Density-matrix bounds for H₂SiCH⁻ as the Si–C bond stretches, (6e, 6o)

The model geometry is planar Cs, with these bond lengths in Å: Si–C 1.72; C–H1 1.11; Si–H2 1.51; Si–H3 1.54. Angles: H2–Si–C 120°, H3–Si–C 136°, H1–C–Si 112°. Dihedral: H2–Si–C–H1 180°. From there Si–C is set to r = 1.5, 1.72, 2.1, 2.5, 2.9 and 3.4 Å, the pieces moving rigidly. At each point H is the Coulomb Hamiltonian of 6 electrons in the 6 natural orbitals of a ¹A′ CASSCF/cc-pVDZ solution, with 9 inner orbitals (8 a′, 1 a″) kept full. This finite model is defined by its integrals in double precision, and its lower bounds say nothing about the continuum.

Orbitals at 1.72 Å (Cs labels; main atomic weights):
1 (a′): σ(C–H1); H1 1s 47%, C 2p 41%
2 (a′): σ(Si–C); C 2p 65%, Si 3p 16%
3 (a″): π(Si–C); Si 3p 57%, C 2p 42%
4 (a″): π*(Si–C); C 2p 57%, Si 3p 42%
5 (a′): σ*(Si–C, Si–H3); C 2p 31%, Si 3s 28%, Si 3p 17%, non-valence 11%
6 (a′): σ*(C–H1); H1 1s 48%, C 2p 32%

E(r) is H's lowest singlet eigenvalue, in millihartree (mEh) from −328.399 hartree. The correlation energy will mean its depth below the restricted Hartree–Fock solution of H that is reached from Φ, the closed-shell determinant of these orbitals with most weight in that state. How do the lower bounds hold up along this path, and do MP2 or coupled cluster fall below them?

Energy bounds are rounded outwards (lower ones down, upper ones up), and MP2, CCSD and CCSD(T) energies towards E. The bounds' gaps, and the percentages that follow, come from the printed numbers.

⟨H⟩ is linear in the one- and two-electron density matrices (the moments), so its minimum under conditions that every state obeys is a lower bound, here certified in interval arithmetic. The minimizing moments are called the optimum. With annihilators a, occupations n = a†a and their total N, ⟨B†B⟩ ≥ 0 for any linear combination B of monomials aa (D), a†a† (Q) or a†a (G). For aaa (T1) or a†aa (T2), the three-electron terms cancel in ⟨B†B + BB†⟩ ≥ 0. The moments are spin-invariant, and obey the sum rules ⟨X(N − 6)⟩ = ⟨XS_z⟩ = 0 for X = 1 or a†a.

Full CI gives the trial state Ψ (¹A′), which is numerically exact, so the gaps below are the lower bounds' own slack.
r | natural occupations | weight of Φ | correlation energy | E ≤
1.5 Å | 1.98 1.96 1.94 0.06 0.03 0.02 | 0.94 | 69.5 | −28.657
1.72 Å | 1.98 1.96 1.91 0.09 0.04 0.02 | 0.93 | 75.8 | −76.658
2.1 Å | 1.98 1.93 1.82 0.18 0.08 0.02 | 0.87 | 95.0 | −45.281
2.5 Å | 1.98 1.88 1.63 0.37 0.12 0.02 | 0.76 | 125 | 4.894
2.9 Å | 1.98 1.86 1.41 0.59 0.15 0.02 | 0.64 | 143 | 38.533
3.4 Å | 1.98 1.89 1.22 0.78 0.11 0.02 | 0.56 | 144 | 63.415

Lower bounds, with each gap as a share of the correlation energy:
r | DQ | DQG | DQG+T1 | DQG+T1+T2
1.5 Å | −318 (416%) | −33.06 (6.3%) | −29.989 (1.9%) | −28.917 (0.37%)
1.72 Å | −362 (376%) | −81.71 (6.7%) | −78.173 (2.0%) | −77.018 (0.47%)
2.1 Å | −359 (330%) | −52.40 (7.5%) | −47.54 (2.4%) | −45.954 (0.71%)
2.5 Å | −349 (283%) | −4.62 (7.6%) | 1.55 (2.7%) | 3.852 (0.83%)
2.9 Å | −342 (266%) | 28.04 (7.3%) | 34.87 (2.6%) | 37.526 (0.70%)
3.4 Å | −313 (261%) | 53.93 (6.6%) | 60.70 (1.9%) | 63.062 (0.25%)
mean seconds | 0.02 | 0.04 | 0.08 | 0.4

Next is the DQG optimum, uncertified. An eigenvalue is the least value of a condition's mean square over B with coefficients of norm 1 (– if above −10⁻⁵).
r | DQG gap | largest difference from Ψ's occupations | T1 eigenvalue | T2 eigenvalue | gap closed by T1
1.5 Å | 4.403 | 0.0081 | −0.0061 | −0.0093 | 70%
1.72 Å | 5.052 | 0.010 | −0.0071 | −0.0097 | 70%
2.1 Å | 7.119 | 0.015 | −0.011 | −0.018 | 68%
2.5 Å | 9.514 | 0.021 | −0.021 | −0.030 | 65%
2.9 Å | 10.493 | 0.049 | −0.030 | −0.042 | 65%
3.4 Å | 9.485 | 0.060 | −0.028 | −0.035 | 71%

At 1.72 Å, Ψ has the leading weights |222000⟩ 0.926, |220200⟩ 0.032, |211110⟩ 0.018 (digits are occupations of that point's natural orbitals, in order). The DQG optimum violates T1, for example on orbitals 2 [σ(Si–C)], 3 [π(Si–C)], 4 [π*(Si–C)] and 5 [σ*(Si–C, Si–H3)]. Take B₁ = a₄↓a₄↑a₂↑ and B₂ = a₅↑a₄↑a₃↓ (braces are anticommutators).
rounded mean of | Ψ | DQG
{B₁†, B₁} = n₂↑n₄↑n₄↓ + (1−n₂↑)(1−n₄↑)(1−n₄↓) = 1 − n₂↑ − n₄↑ − n₄↓ + n₂↑n₄↑ + n₂↑n₄↓ + n₄↑n₄↓ | 0.0421 | 0.0490
{B₂†, B₂} = n₃↓n₄↑n₅↑ + (1−n₃↓)(1−n₄↑)(1−n₅↑) | 0.0046 | 0.0012
{B₁†, B₂} = [n₄↑ + (1−n₄↑)]a†₂↑a†₄↓a₅↑a₃↓ = a†₂↑a†₄↓a₅↑a₃↓ | −0.0124 | −0.0151
In the last column the cross term's size exceeds the Cauchy–Schwarz limit √(0.0490×0.0012) = 0.0077. For B = B₁ + 3B₂, ⟨B†B + BB†⟩ = 0.0490 + 9×0.0012 − 6×0.0151 = −0.0308, against 0.0091 in Ψ. Alone, this 2×2 block gives E ≥ −81.29, closing 8.3% of the gap.

That optimum also violates T2, for example on orbitals 2 [σ(Si–C)], 3 [π(Si–C)], 4 [π*(Si–C)] and 5 [σ*(Si–C, Si–H3)]. Take B₁ = a†₅↓a₄↓a₄↑ and B₂ = a†₂↓a₄↓a₃↑.
rounded mean of | Ψ | DQG
{B₁†, B₁} = n₄↑n₄↓(1−n₅↓) + (1−n₄↑)(1−n₄↓)n₅↓ = n₅↓ + n₄↑n₄↓ − n₄↑n₅↓ − n₄↓n₅↓ | 0.0433 | 0.0478
{B₂†, B₂} = (1−n₂↓)n₃↑n₄↓ + n₂↓(1−n₃↑)(1−n₄↓) | 0.0059 | 0.0017
{B₁†, B₂} = [n₄↓ + (1−n₄↓)]a†₂↓a†₄↑a₅↓a₃↑ = a†₂↓a†₄↑a₅↓a₃↑ | −0.0124 | −0.0151
In the last column the cross term's size exceeds the Cauchy–Schwarz limit √(0.0478×0.0017) = 0.0090. For B = B₁ + 3B₂, ⟨B†B + BB†⟩ = 0.0478 + 9×0.0017 − 6×0.0151 = −0.0275, against 0.0220 in Ψ. Alone, this 2×2 block gives E ≥ −81.60, closing 2.2% of the gap.

At 2.9 Å, where the DQG gap is largest in mEh, Ψ has the leading weights |222000⟩ 0.643, |220200⟩ 0.241, |211110⟩ 0.060. The DQG optimum violates T1, for example on orbitals 2 [mixed], 3 [π(Si–C)] and 4 [π*(Si–C)]. Take B₁ = a₃↓a₃↑a₂↑, B₂ = a₄↓a₄↑a₂↑ and B₃ = a₄↓a₃↑a₂↑.
rounded mean of | Ψ | DQG
{B₁†, B₁} = n₂↑n₃↑n₃↓ + (1−n₂↑)(1−n₃↑)(1−n₃↓) = 1 − n₂↑ − n₃↑ − n₃↓ + n₂↑n₃↑ + n₂↑n₃↓ + n₃↑n₃↓ | 0.666 | 0.688
{B₂†, B₂} = n₂↑n₄↑n₄↓ + (1−n₂↑)(1−n₄↑)(1−n₄↓) | 0.268 | 0.244
{B₃†, B₃} = n₂↑n₃↑n₄↓ + (1−n₂↑)(1−n₃↑)(1−n₄↓) | 0.001 | −0.003
{B₁†, B₂} = [n₂↑ + (1−n₂↑)]a†₃↑a†₃↓a₄↓a₄↑ = a†₃↑a†₃↓a₄↓a₄↑ | −0.418 | −0.405
{B₁†, B₃} = [n₂↑n₃↑ − (1−n₂↑)(1−n₃↑)]a†₃↓a₄↓ = −(1 − n₂↑ − n₃↑)a†₃↓a₄↓ | 0.004 | −0.001
{B₂†, B₃} = [n₂↑n₄↓ − (1−n₂↑)(1−n₄↓)]a†₄↑a₃↑ = −(1 − n₂↑ − n₄↓)a†₄↑a₃↑ | −0.002 | 0.022
The last column's −0.003 for B₃ is already impossible, and the cross terms make it worse. For B = B₁ + 2B₂ − 3B₃, ⟨B†B + BB†⟩ = 0.688 + 4×0.244 − 9×0.003 − 4×0.405 + 6×0.001 − 12×0.022 = −0.241, against 0.075 in Ψ. Alone, this 3×3 block gives E ≥ 29.03, closing 9.4% of the gap.

That optimum also violates T2, for example on orbitals 2 [mixed], 3 [π(Si–C)] and 4 [π*(Si–C)]. Take B₁ = a†₂↓a₄↓a₄↑, B₂ = a†₂↓a₃↓a₃↑ and B₃ = a†₂↓a₄↓a₃↑.
rounded mean of | Ψ | DQG
{B₁†, B₁} = (1−n₂↓)n₄↑n₄↓ + n₂↓(1−n₄↑)(1−n₄↓) = n₂↓ − n₂↓n₄↑ − n₂↓n₄↓ + n₄↑n₄↓ | 0.669 | 0.694
{B₂†, B₂} = (1−n₂↓)n₃↑n₃↓ + n₂↓(1−n₃↑)(1−n₃↓) | 0.271 | 0.242
{B₃†, B₃} = (1−n₂↓)n₃↑n₄↓ + n₂↓(1−n₃↑)(1−n₄↓) | 0.003 | −0.001
{B₁†, B₂} = [(1−n₂↓) + n₂↓]a†₄↑a†₄↓a₃↓a₃↑ = a†₄↑a†₄↓a₃↓a₃↑ | −0.418 | −0.405
{B₁†, B₃} = [(1−n₂↓)n₄↓ − n₂↓(1−n₄↓)]a†₄↑a₃↑ = −(n₂↓ − n₄↓)a†₄↑a₃↑ | −0.004 | 0.000
{B₂†, B₃} = [(1−n₂↓)n₃↑ − n₂↓(1−n₃↑)]a†₃↓a₄↓ = −(n₂↓ − n₃↑)a†₃↓a₄↓ | 0.002 | −0.023
The last column's −0.001 for B₃ is already impossible, and the cross terms make it worse. For B = B₁ + 2B₂ + 2B₃, ⟨B†B + BB†⟩ = 0.694 + 4×0.242 − 4×0.001 − 4×0.405 + 4×0.000 − 8×0.023 = −0.146, against 0.093 in Ψ. Alone, this 3×3 block gives E ≥ 28.57, closing 5.1% of the gap.

At 3.4 Å, Ψ has the leading weights |222000⟩ 0.561, |220200⟩ 0.347, |211110⟩ 0.051. The DQG optimum violates T1, for example on orbitals 2 [mixed], 3 [π(Si–C)] and 4 [π*(Si–C)]. Take B₁ = a₃↓a₃↑a₂↑, B₂ = a₄↓a₄↑a₂↑ and B₃ = a₄↓a₃↑a₂↑.
rounded mean of | Ψ | DQG
{B₁†, B₁} = n₂↑n₃↑n₃↓ + (1−n₂↑)(1−n₃↑)(1−n₃↓) = 1 − n₂↑ − n₃↑ − n₃↓ + n₂↑n₃↑ + n₂↑n₃↓ + n₃↑n₃↓ | 0.581 | 0.596
{B₂†, B₂} = n₂↑n₄↑n₄↓ + (1−n₂↑)(1−n₄↑)(1−n₄↓) | 0.366 | 0.342
{B₃†, B₃} = n₂↑n₃↑n₄↓ + (1−n₂↑)(1−n₃↑)(1−n₄↓) | 0.003 | −0.002
{B₁†, B₂} = [n₂↑ + (1−n₂↑)]a†₃↑a†₃↓a₄↓a₄↑ = a†₃↑a†₃↓a₄↓a₄↑ | −0.460 | −0.447
{B₁†, B₃} = [n₂↑n₃↑ − (1−n₂↑)(1−n₃↑)]a†₃↓a₄↓ = −(1 − n₂↑ − n₃↑)a†₃↓a₄↓ | 0.000 | −0.002
{B₂†, B₃} = [n₂↑n₄↓ − (1−n₂↑)(1−n₄↓)]a†₄↑a₃↑ = −(1 − n₂↑ − n₄↓)a†₄↑a₃↑ | 0.000 | 0.028
The last column's −0.002 for B₃ is already impossible, and the cross terms make it worse. For B = 2B₁ + 3B₂ − 4B₃, ⟨B†B + BB†⟩ = 4×0.596 + 9×0.342 − 16×0.002 − 12×0.447 + 16×0.002 − 24×0.028 = −0.574, against 0.146 in Ψ. Alone, this 3×3 block, the better of two tried, gives E ≥ 55.49, closing 16% of the gap.

MP2, CCSD (iterated from the CISD amplitudes) and CCSD(T) are floating-point values for the same H, on the restricted Hartree–Fock solution that Φ relaxes to. A value below a lower bound is marked with the first rung that shows it. Unmarked values lie above E.
r | HOMO–LUMO gap (hartree) | MP2 | CCSD | CCSD(T)
1.5 Å | 0.55 | −17.1 | −27.88 | −28.25
1.72 Å | 0.46 | −61.6 | −75.54 | −76.10
2.1 Å | 0.35 | −22.3 | −42.4 | −44.51
2.5 Å | 0.27 | 35.8 | 9.7 | 3.31 < DQG+T1+T2
2.9 Å | 0.22 | 107.2 | 40.8 | 27.5 < DQG
3.4 Å | 0.17 | 145.9 | 66.6 | 35.5 < DQG
CCSD(T) is below this H's exact energy at 2.5 Å, 2.9 Å and 3.4 Å, at 3.4 Å by at least 63.062 − 35.5 = 27.562 mEh (19% of the correlation energy).

One point's lower bound and another's upper bound enclose E(3.4 Å) − E(1.72 Å), which the trial energies put at 140.073.
conditions | at least | at most | width over that
DQG | 53.93 − (−76.658) = 130.588 | 63.415 − (−81.71) = 145.125 | 10%
DQG+T1 | 60.70 − (−76.658) = 137.358 | 63.415 − (−78.173) = 141.588 | 3.0%
DQG+T1+T2 | 63.062 − (−76.658) = 139.72 | 63.415 − (−77.018) = 140.433 | 0.51%
DQG proves that 1.72 Å is the lowest of these points in this orbital space, whereas DQ cannot rule out 1.5 Å, 2.1 Å, 2.5 Å, 2.9 Å or 3.4 Å.